Two-photon Rabi model with a Kerr term: can a converged truncation be trusted?

A doublet (σz = ±1, σ₊ = σ₋† = |↑⟩⟨↓|) couples to an untruncated oscillator a. In units of a's quantum,
H = a†a + 2.5σz + 0.0001a†²a² + 0.55(a² + a†²)(σ₊ + σ₋).
Among the states that H connects to |0,↓⟩ (no quanta), the lowest level seems to settle when a few are kept. Is that plateau the sector's ground energy?

Bounds are rounded outwards (lower ones down, upper ones up). Gaps and percentages come from the printed numbers.

a²σ₊ annihilates |0,↓⟩, and a†²σ₊ and a†²σ₋ alternately generate |0,↓⟩, |2,↑⟩, |4,↓⟩, |6,↑⟩, |8,↓⟩, …. In this chain d(n) = ⟨n|H|n⟩ and β(n) = ⟨n−1|H|n⟩², counting sites from 0.
|4j,↓⟩: d(2j) = 4j − 2.5 + 0.0001(4j)(4j−1) = 0.0016j² + 3.9996j − 2.5, β(2j) = 0.3025(4j)(4j−1).
|4j+2,↑⟩: d(2j+1) = (4j+2) + 2.5 + 0.0001(4j+2)(4j+1) = 0.0016j² + 4.0012j + 4.5002, β(2j+1) = 0.3025(4j+2)(4j+1).
Thus d = −2.5, 4.5002, 1.5012, 8.503, 5.5056, 12.509, 9.5132, 16.5182, … and β = 0, 0.605, 3.63, 9.075, 16.94, 27.225, 39.93, 55.055, ….

Cut after sites 1, 2, 3, 4, 6 and 8, the chain gives the upper bounds −2.58538, −2.59739, −2.60090, −2.60202, −2.60269 and −2.60286.

Further along, a flat wave of alternating sign has about this energy:
n | (d(n) + d(n+1))/2 | β(n+1) | β(n+2) | mean d minus both √β
2 | 5.0021 | 9.075 | 16.94 | −2.13
4 | 9.0073 | 27.225 | 39.93 | −2.53
10 | 21.0421 | 139.755 | 166.98 | −3.70
20 | 41.1641 | 520.905 | 572.33 | −5.58
40 | 81.6481 | 2009.205 | 2109.03 | −9.10
100 | 205.0201 | 12282.105 | 12527.13 | −17.7
200 | 417.0401 | 48763.605 | 49250.63 | −25.7
400 | 865.0801 | 194326.605 | 195297.63 | −17.7

For any weight q > 0, a link can lower the energy by at most qψ(n)² + (β/q)ψ(n−1)², by a completed square. So H ≥ diag R, with R(n) = d(n) − q(n) − β(n+1)/q(n+1) and q(0) = 0. The weights q(2j) = 0.55(4j) and q(2j+1) = 0.55(4j+2) give
R(2j) = 0.0016j² + 3.9996j − 2.5 − 0.55(4j) − 0.55(4j+1) = 0.0016j² − 0.4004j − 3.05,
R(2j+1) = 0.0016j² + 4.0012j + 4.5002 − 0.55(4j+2) − 0.55(4j+3) = 0.0016j² − 0.3988j + 1.7502.
So the lowest energy is E ≥ R(250) = −28.1.

Now keep up to 343 sites exact. Positive Schur pivots on those sites prove each lower bound. With S = d(0) − E ≈ 22.8:
last site kept | lower (pivots) | upper (chain cut there) | gap/S | time
42 | −28.1 (tail) | −5.9 | 0.97 | 8 ms
82 | −28.1 (tail) | −11.6 | 0.72 | 10 ms
137 | −28.1 (tail) | −17.9 | 0.45 | 20 ms
200 | −28.10 (tail) | −22.74 | 0.24 | 20 ms
269 | −27.95 (tail) | −25.01 | 0.13 | 30 ms
342 | −25.27446 | −25.27424 | 9.6e-6 | 40 ms
(tail): set by the least R further out.

So the plateau is misleading: E lies at least 22.67 below −2.60286. The last trial state peaks on site 248, |496,↓⟩, with ⟨a†a⟩ ≈ 499 and ⟨σz⟩ ≈ −0.005, where the chain cut after site 8 has ⟨a†a⟩ ≈ 0.0753 and ⟨σz⟩ ≈ −0.964 (uncertified). The first bound is short by 12% of S.